Weighted Anderson clusters for the spin-½ Heisenberg two-leg ladder with ring exchange

Each cell n ∈ ℤ has spins aₙ and bₙ of length ½ (ħ = 1), and

H = Σₙ [aₙ·aₙ₊₁ + bₙ·bₙ₊₁ + 1.5 aₙ·bₙ − 0.5 R(aₙ, bₙ, bₙ₊₁, aₙ₊₁)],

where R is the cyclic permutation of four spins plus its inverse. Bound the ground-state energy per cell, e, by sharing each coupling among its copies in a finite cluster, equally and then optimally.

Gaps come from the printed, rounded bounds.

If the translates of K add up to H, then e is at least K's lowest level. All bounds are verified and rounded outwards. On the consecutive sites a₁, b₁, a₂, b₂ (written a₁…b₂), equal shares give

K = a₁·a₂ + b₁·b₂ + (3/4) (a₁·b₁ + a₂·b₂) − (1/2) R(a₁, b₁, b₂, a₂).

For total spin 0, with a₁ + b₁ of length 0 or 1, the matrix is [[−13/8, −√3], [−√3, −1/8]]. The sectors of K begin at −(7 + 2√57)/8 ≈ −2.7625 for total spin 0 (2 multiplets), −0.125 for 1 (3) and −0.125 for 2 (1). So e ≥ −2.763.

On a₁…a₃, equal shares give

K = (1/2) (a₁·a₂ + a₂·a₃) + b₁·b₂ + (3/4) (a₁·b₁ + a₂·b₂) − (1/2) R(a₁, b₁, b₂, a₂).

The sectors of K begin at −2.521 for total spin ½ (5 multiplets), −0.526 for 3/2 (4) and −0.125 for 5/2 (1). So e ≥ −2.521.

The lowest multiplet has ⟨a₁·a₂⟩ = −0.49 and ⟨a₂·a₃⟩ = −0.09; ⟨a₁·b₁⟩ = −0.499 and ⟨a₂·b₂⟩ = −0.493. To first order, moving part of a positive coupling to a copy with a higher mean raises the level. Optimizing and rounding gives

K = −0.5 a₁·a₂ + 1.5 a₂·a₃ + b₁·b₂ − 0.25 a₁·b₁ + 1.75 a₂·b₂ − 0.5 R(a₁, b₁, b₂, a₂).

The sectors of K begin at −2.301 for total spin ½, −1.607 for 3/2 and −0.125 for 5/2. So e ≥ −2.301. This cluster's −2.299 in the table below uses the shares before rounding.

Matrix-product states of bond dimension χ give e ≤ −1.807 (χ = 2), −2.1036 (χ = 4), −2.10595 (χ = 8) and −2.10613 (χ = 16 to 48). For 12 of the 21 clusters tried, picked by their results, the table has the lower bound with equal shares, that level's total spin, and the bound with optimized shares. A gap is the distance to −2.10613 as a fraction of that bound's depth below the infinite-temperature energy of −0.125.

cluster | spins | states | equal shares | total spin | gap | optimized | gap | time
a₁…b₂ | 4 | 16 | −2.763 | 0 | 33% | −2.763 | 33% | 0.01 s
a₁…a₃ | 5 | 32 | −2.521 | ½ | 21% | −2.299 | 9.7% | 0.01 s
a₁…b₃ | 6 | 64 | −2.312 | 0 | 10% | −2.125 | 0.95% | 0.02 s
a₁…a₄ | 7 | 128 | −2.230 | ½ | 6.3% | −2.125 | 0.95% | 0.03 s
b₁…a₅ | 8 | 256 | −2.160 | 0 | 2.7% | −2.125 | 0.95% | 0.08 s
a₁…a₅ | 9 | 512 | −2.201 | ½ | 4.8% | −2.1129 | 0.34% | 0.1 s
a₁…b₅ | 10 | 1024 | −2.216 | 0 | 5.5% | −2.1076 | 0.074% | 0.3 s
a₁…a₆ | 11 | 2048 | −2.173 | ½ | 3.4% | −2.1076 | 0.074% | 1 s
a₁…b₆ | 12 | 4096 | −2.195 | 0 | 4.5% | −2.1074 | 0.064% | 4 s
a₁…a₇ | 13 | 8192 | −2.161 | ½ | 2.8% | −2.10690 | 0.039% | 5 s
a₁…b₇ | 14 | 16384 | −2.179 | 0 | 3.7% | −2.10650 | 0.019% | 7 s
b₁…a₈ | 14 | 16384 | −2.128 | 1 | 1.1% | −2.10684 | 0.036% | 12 s

So −2.10650 ≤ e ≤ −2.10613. The lower bound comes from the row a₁…b₇, by a separate certificate that is not printed. Optimized, a₁…b₃ already beats the −2.128 of 14 spins with equal shares. On a₁…b₅ optimizing gains 0.1084. With the rest kept equal, reweighting aₙ·aₙ₊₁ and bₙ·bₙ₊₁ alone recovers 14% of the unrounded gain; aₙ·bₙ alone, 95%; R(aₙ, bₙ, bₙ₊₁, aₙ₊₁) alone, 34% (separate gains need not add up).

On a₁…b₇, the rounded shares below, listed from left to right, prove e ≥ −2.1079. This cluster's −2.10650 in the table above uses the shares before rounding. At the optimum, some state of the lowest level gives all copies of a term one mean. The means are uncertified.

term | copies' means at equal shares | new shares | common mean at the optimum | trial state
aₙ·aₙ₊₁ | −0.33, −0.22, −0.25, −0.25, −0.22, −0.33 | 0.07, 0.18, 0.25, 0.25, 0.18, 0.07 | −0.234 | −0.234
bₙ·bₙ₊₁ | −0.33, −0.22, −0.25, −0.25, −0.22, −0.33 | 0.07, 0.18, 0.25, 0.25, 0.18, 0.07 | −0.234 | −0.234
aₙ·bₙ | −0.63, −0.57, −0.61, −0.59, −0.61, −0.57, −0.63 | −0.1, 0.29, 0.28, 0.56, 0.28, 0.29, −0.1 | −0.616 | −0.617
R(aₙ, bₙ, bₙ₊₁, aₙ₊₁) | 1.72, 1.29, 1.45, 1.45, 1.29, 1.72 | −0.04, −0.09, −0.12, −0.12, −0.09, −0.04 | 1.429 | 1.428

Periodic rings have the uncertified energies per cell −2.1071 for 6 cells (below [−2.10650, −2.10613]), −2.106086 for 7 (above) and −2.106193 for 8 (inside).

With coupling J on R(aₙ, bₙ, bₙ₊₁, aₙ₊₁), the cluster a₁…a₃ has these rounded best shares. The upper bounds use χ ≤ 16.

J | equal-share bound | shares of aₙ·aₙ₊₁ | aₙ·bₙ | e ≥ | e ≤
−0.25 | −2.033 | 0, 1 | 0, 1.5 | −1.925 | −1.752
−0.75 | −3.016 | −0.75, 1.75 | −0.5, 2 | −2.682 | −2.464
−1 | −3.513 | −1.25, 2.25 | −0.75, 2.25 | −3.065 | −2.825
−1.5 | −4.509 | −1.25, 2.25 | −1.25, 2.75 | −3.910 | −3.550